Partition function of an Ising ferromagnet on a small-world ring

Spins σ = ±1 on sites a to o have H = −ΣJσσ′ over 24 bonds.
J = 1: ag, ak, bc, be, bf, bl, cd, de, dn, ef, hi, ij, jk, kl, mn, no
J = 2: ao, dl, dm, fg, gh, hj, lm
J = 3: ab
Bound ln Z at kT = 4.

Bounds are rounded outwards (lower ones down, upper ones up), and the gaps between them come from the printed numbers.

As a trial state, keep only the tree ab, ak, ao, be, bf, bl, cd, dl, dm, dn, fg, gh, hj, ij. Correlations multiply along it, with t₁ = tanh(1/4) = 0.2449, t₂ = tanh(1/2) = 0.4621 and t₃ = tanh(3/4) = 0.6351, so the other bonds' J⟨σσ⟩ are: ag via bf, t₁t₂t₃; bc via ld, t₁²t₂; de via lb, t₁²t₂; ef via b, t₁²; hi via j, t₁t₂; jk via hgfba, t₁²t₂³t₃; kl via ab, t₁²t₃; lm via d, 2t₂²; mn via d, t₁t₂; no via dlba, t₁²t₂²t₃. Gibbs–Bogoliubov adds (t₁² + 2t₁t₂ + 2t₂² + 2t₁²t₂ + t₁²t₃ + t₁t₂t₃ + t₁²t₂²t₃ + t₁²t₂³t₃)/T to 15 ln 2 + ln cosh(3/4) + 7 ln cosh(1/4) + 6 ln cosh(1/2), so ln Z ≥ 11.815. Retuning the tree's correlations gives 11.966, with dm moving most, to 0.75.

If a random tree contains each bond with probability ρ, then H is the mean of tree models with couplings J/ρ, and convexity bounds ln Z from above. With the two trees
ab, ag, ak, bc, be, de, dl, dn, fg, gh, hi, jk, lm, no
ab, ao, bf, bl, cd, dm, ef, fg, gh, hj, ij, kl, lm, mn
equally likely, ln Z ≤ 15 ln 2 + ln cosh(3/4) + 11 ln cosh(1/2) + 2 ln cosh(1) ≤ 12.845. Weighting all spanning trees by Π|J| makes ρ = |J| times the effective resistance: it runs from about 0.40 on bl to about 0.83 on gh. The unrounded values give 12.862.

Any n sites can hold Σρ ≤ n − 1, and within that limit the best ρ evens out |J|/ρ. Taking the densest part each time, and then contracting it, gives dl, dm, lm, with Σ|J| = 6 for two tree bonds; then ab, with Σ|J| = 3 for one tree bond; then ag, ak, ao, be, bf, bl, de, dn, ef, fg, gh, hj, jk, kl, mn, no, with Σ|J| = 20 for nine tree bonds; then bc, cd, hi, ij, with Σ|J| = 4 for two tree bonds. So ln Z ≤ 15 ln 2 + 3 ln cosh(3/4) + 9 ln cosh(5/9) + 2 ln cosh(1/2) ≤ 12.736, whatever the signs.

Splitting Z by the relative signs of some spins merges them into one, which feels the sum of their fields. Each line bounds one branch's ln Z with its own best ρ, after any constant ΣJσσ′/T among the merged spins.
d = m: field c + e + 4l + 2n; 1/2 + 14 ln 2 + ln cosh(1) + ln cosh(3/4) + 9 ln cosh(5/9) + 2 ln cosh(1/2) ≤ 12.4592
d = −m: field c + e; −1/2 + 14 ln 2 + ln cosh(3/4) + 9 ln cosh(1/2) + 2 ln cosh(3/8) + ln cosh(1/4) ≤ 10.7118
d = m = b: field 3a + 2c + 2e + f + 5l + 2n; 1/2 + 13 ln 2 + ln cosh(5/4) + ln cosh(3/4) + 2 ln cosh(5/8) + 6 ln cosh(7/12) + 2 ln cosh(1/2) ≤ 11.9805
d = m = −b: field −3a − f + 3l + 2n; 1/2 + 13 ln 2 + 2 ln cosh(3/4) + 2 ln cosh(5/8) + 5 ln cosh(11/20) + ln cosh(1/2) + ln cosh(1/4) ≤ 11.2670
d = −m = b: field 3a + 2c + 2e + f + l; −1/2 + 13 ln 2 + ln cosh(3/4) + 3 ln cosh(7/12) + 7 ln cosh(1/2) + ln cosh(1/4) ≤ 10.1248
d = −m = −b: field −3a − f − l; −1/2 + 13 ln 2 + ln cosh(3/4) + 8 ln cosh(1/2) + 2 ln cosh(1/4) ≤ 9.7920
The table sums Z over these branches and those of further splits, giving each its own retuned tree for the lower bound. The spins are picked greedily for the upper bound, in an untimed search. Gaps are relative to ln Z − 15 ln 2, which by enumeration is 1.843.
spins merged | ln Z ≥ | ln Z ≤ | gap | time
dm | 12.031 | 12.620 | 32% | 0.1 s
dmb | 12.107 | 12.545 | 24% | 0.2 s
dmbo | 12.133 | 12.462 | 18% | 0.4 s
dmboe | 12.156 | 12.419 | 14% | 0.7 s
dmboek | 12.178 | 12.381 | 11% | 1 s
dmboekg | 12.203 | 12.362 | 8.6% | 2 s
dmboekgj | 12.233 | 12.249 | 0.87% | 2 s

Of four rings of 3 bonds, none is frustrated; of six rings of 4 bonds, none is frustrated. Enumeration gives the levels −33 (×2), −29 (×4), −27 (×10), −25 (×16), … and ln Z = 12.240. Bethe's choice ρ = 1 gives 11.991, which the bounds already show to be too low. At other temperatures, without branching, ln Z is bounded as follows.
T | tree ≥ | exact | reweighted ≤
16 | 10.47 | 10.50 | 10.56
8 | 10.74 | 10.84 | 11.01
2 | 17.80 | 17.93 | 18.52
1 | 33.74 | 33.74 | 33.85